Temple's inequality for a sum of exponentials

(a) A particle in three dimensions has H = −∇² + V with V = −20e^(−r) + 16e^(−2r) (ħ²/2m = 1). E₀ is its lowest energy. Enclose E₀ from the mean and variance of H in simple states, with a proved bound on the next level.
(b) As in (a), with V = −36e^(−r) + 16e^(−2r).

Bounds are rounded outwards (lower ones down, upper ones up), and energy variances are rounded up. Gaps and percentages come from the rounded numbers as printed.

(a) The ground state has no node, so work among s states. On u = rψ, with u(0) = 0, H acts as −u″ + Vu. Put z = 1 − e^(−r) ∈ (0, 1), so that z′ = 1 − z and V = −4 − 12z + 16z².

Let E₁ be the bottom of the rest of the spectrum in this sector. The Hulthén potential V₀ = −7/z has levels eₙ = −(7 + (n + 1)²)²/(2n + 2)² while (n + 1)² < 7, and a continuum from −7. Since
  z(V − V₀ − 21/4) = 7 − 37z/4 − 12z² + 16z³ = (z − 3/4)²(12 + 16z) + (1/4)(1 − z) ≥ 0
min–max gives E₁ ≥ −121/16 + 21/4 = −37/16.

If E₁ ≥ ρ, then (H − E₀)(H − ρ) ≥ 0, so a state of mean energy η < ρ and variance σ² gives Temple's bounds η − σ²/(ρ − η) ≤ E₀ ≤ η. Take ρ = −37/16.

For u = φ = z e^(−r/2), (H + 25/4)u = (2/z − 12z + 16z²)φ. Averaging over the normalized φ², ⟨zⁿ⁺¹⟩/⟨zⁿ⟩ = (n + 3)/(n + 4), so ⟨1/z²⟩ = 3, ⟨1/z⟩ = 3/2, ⟨z⟩ = 3/4, ⟨z²⟩ = 3/5, ⟨z³⟩ = 1/2 and ⟨z⁴⟩ = 3/7. Then
  (u, (H + 25/4)u) = ⟨2/z − 12z + 16z²⟩ = 3 − 9 + 48/5 = 18/5
  ‖(H + 25/4)u‖² = ⟨4/z² − 48 + 64z + 144z² − 384z³ + 256z⁴⟩ = 12 − 48 + 48 + 432/5 − 192 + 768/7 = 564/35
so η = −25/4 + 18/5 = −53/20 and σ² = 564/35 − (18/5)² = 552/175. Thus E₀ ≥ −53/20 − (552/175)/(−37/16 + 53/20) = −3023/252 > −12.00.

For u = (1 + 2z)φ with φ = z e^(−r), (H + 3)u = (−1/z + 15 − 32z − 8z² + 32z³)φ. Averaging over the normalized φ², ⟨zⁿ⁺¹⟩/⟨zⁿ⟩ = (n + 3)/(n + 5), so ⟨1/z²⟩ = 6, ⟨1/z⟩ = 2, ⟨z⟩ = 3/5, ⟨z²⟩ = 2/5, ⟨z³⟩ = 2/7, ⟨z⁴⟩ = 3/14, ⟨z⁵⟩ = 1/6 and ⟨z⁶⟩ = 2/15. Then
  ‖u‖² = ⟨1 + 4z + 4z²⟩ = 1 + 12/5 + 8/5 = 5
  (u, (H + 3)u) = ⟨−1/z + 13 − 2z − 72z² + 16z³ + 64z⁴⟩ = −2 + 13 − 6/5 − 144/5 + 32/7 + 96/7 = −5/7
  ‖(H + 3)u‖² = ⟨1/z² − 30/z + 289 − 944z + 720z² + 1472z³ − 1984z⁴ − 512z⁵ + 1024z⁶⟩ = 6 − 60 + 289 − 2832/5 + 288 + 2944/7 − 2976/7 − 256/3 + 2048/15 = 113/35
so η = −3 + (−5/7)/5 = −22/7 and σ² = (113/35)/5 − (1/7)² = 766/1225. Thus E₀ ≥ −22/7 − (766/1225)/(−37/16 + 22/7) = −9058/2325 > −3.90.

So −3.90 ≤ E₀ ≤ −3.14, a gap of 25% of the zero-point energy (3.02). Numerically (uncertified) E₀ ≈ −3.235. On the same scale the lower bounds −12.00 and −3.90 miss it by 290% and 22%, and the upper bounds −2.65 and −3.14 by 19% and 3.1%. By Eckart's inequality the last state has a squared overlap of at least (ρ − η)/(ρ − E₀) ≥ (93/112)/(−37/16 + 3.9) ≥ 0.52 with the true one.

(b) Put z = 1 − e^(−r) ∈ (0, 1), so that z′ = 1 − z and V = −20 + 4z + 16z².

The Hulthén potential V₀ = −9/z has levels eₙ = −(9 + (n + 1)²)²/(2n + 2)² while (n + 1)² < 9, and a continuum from −9. Since
  z(V − V₀ − 25/8) = 9 − 185z/8 + 4z² + 16z³ = 16z(z − 5/8)² + 24(z − 235/384)² + 71/6144 ≥ 0
min–max gives E₁ ≥ −169/16 + 25/8 = −119/16.

Take ρ = −119/16.

For u = φ = z e^(−r), (H + 24)u = (3/z + 4z + 16z²)φ. Averaging over the normalized φ², ⟨zⁿ⁺¹⟩/⟨zⁿ⟩ = (n + 3)/(n + 5), so ⟨1/z²⟩ = 6, ⟨1/z⟩ = 2, ⟨z⟩ = 3/5, ⟨z²⟩ = 2/5, ⟨z³⟩ = 2/7 and ⟨z⁴⟩ = 3/14. Then
  (u, (H + 24)u) = ⟨3/z + 4z + 16z²⟩ = 6 + 12/5 + 32/5 = 74/5
  ‖(H + 24)u‖² = ⟨9/z² + 24 + 96z + 16z² + 128z³ + 256z⁴⟩ = 54 + 24 + 288/5 + 32/5 + 256/7 + 384/7 = 1634/7
so η = −24 + 74/5 = −46/5 and σ² = 1634/7 − (74/5)² = 2518/175. Thus E₀ ≥ −46/5 − (2518/175)/(−119/16 + 46/5) = −17138/987 > −17.364.

For u = (1 + 3z)φ with φ = z e^(−2r), (H + 10)u = (−1/z + 23 − 74z + 28z² + 48z³)φ. Averaging over the normalized φ², ⟨zⁿ⁺¹⟩/⟨zⁿ⟩ = (n + 3)/(n + 7), so ⟨1/z²⟩ = 15, ⟨1/z⟩ = 3, ⟨z⟩ = 3/7, ⟨z²⟩ = 3/14, ⟨z³⟩ = 5/42, ⟨z⁴⟩ = 1/14, ⟨z⁵⟩ = 1/22 and ⟨z⁶⟩ = 1/33. Then
  ‖u‖² = ⟨1 + 6z + 9z²⟩ = 1 + 18/7 + 27/14 = 11/2
  (u, (H + 10)u) = ⟨−1/z + 20 − 5z − 194z² + 132z³ + 144z⁴⟩ = −3 + 20 − 15/7 − 291/7 + 110/7 + 72/7 = −5/7
  ‖(H + 10)u‖² = ⟨1/z² − 46/z + 677 − 3460z + 6668z² − 1936z³ − 6320z⁴ + 2688z⁵ + 2304z⁶⟩ = 15 − 138 + 677 − 10380/7 + 10002/7 − 4840/21 − 3160/7 + 1344/11 + 768/11 = 212/21
so η = −10 + (−5/7)/(11/2) = −780/77 and σ² = (212/21)/(11/2) − (10/77)² < 1.82. Thus E₀ ≥ −780/77 − 1.82/(−119/16 + 780/77) > −10.806.

So −10.806 ≤ E₀ ≤ −10.129, a gap of 6.9% of the zero-point energy (9.78). Numerically (uncertified) E₀ ≈ −10.2152. On the same scale the lower bounds −17.364 and −10.806 miss it by 73% and 6.0%, and the upper bounds −9.200 and −10.129 by 10% and 0.88%. By Eckart's inequality the last state has a squared overlap of at least (ρ − η)/(ρ − E₀) ≥ (3317/1232)/(−119/16 + 10.806) ≥ 0.79 with the true one.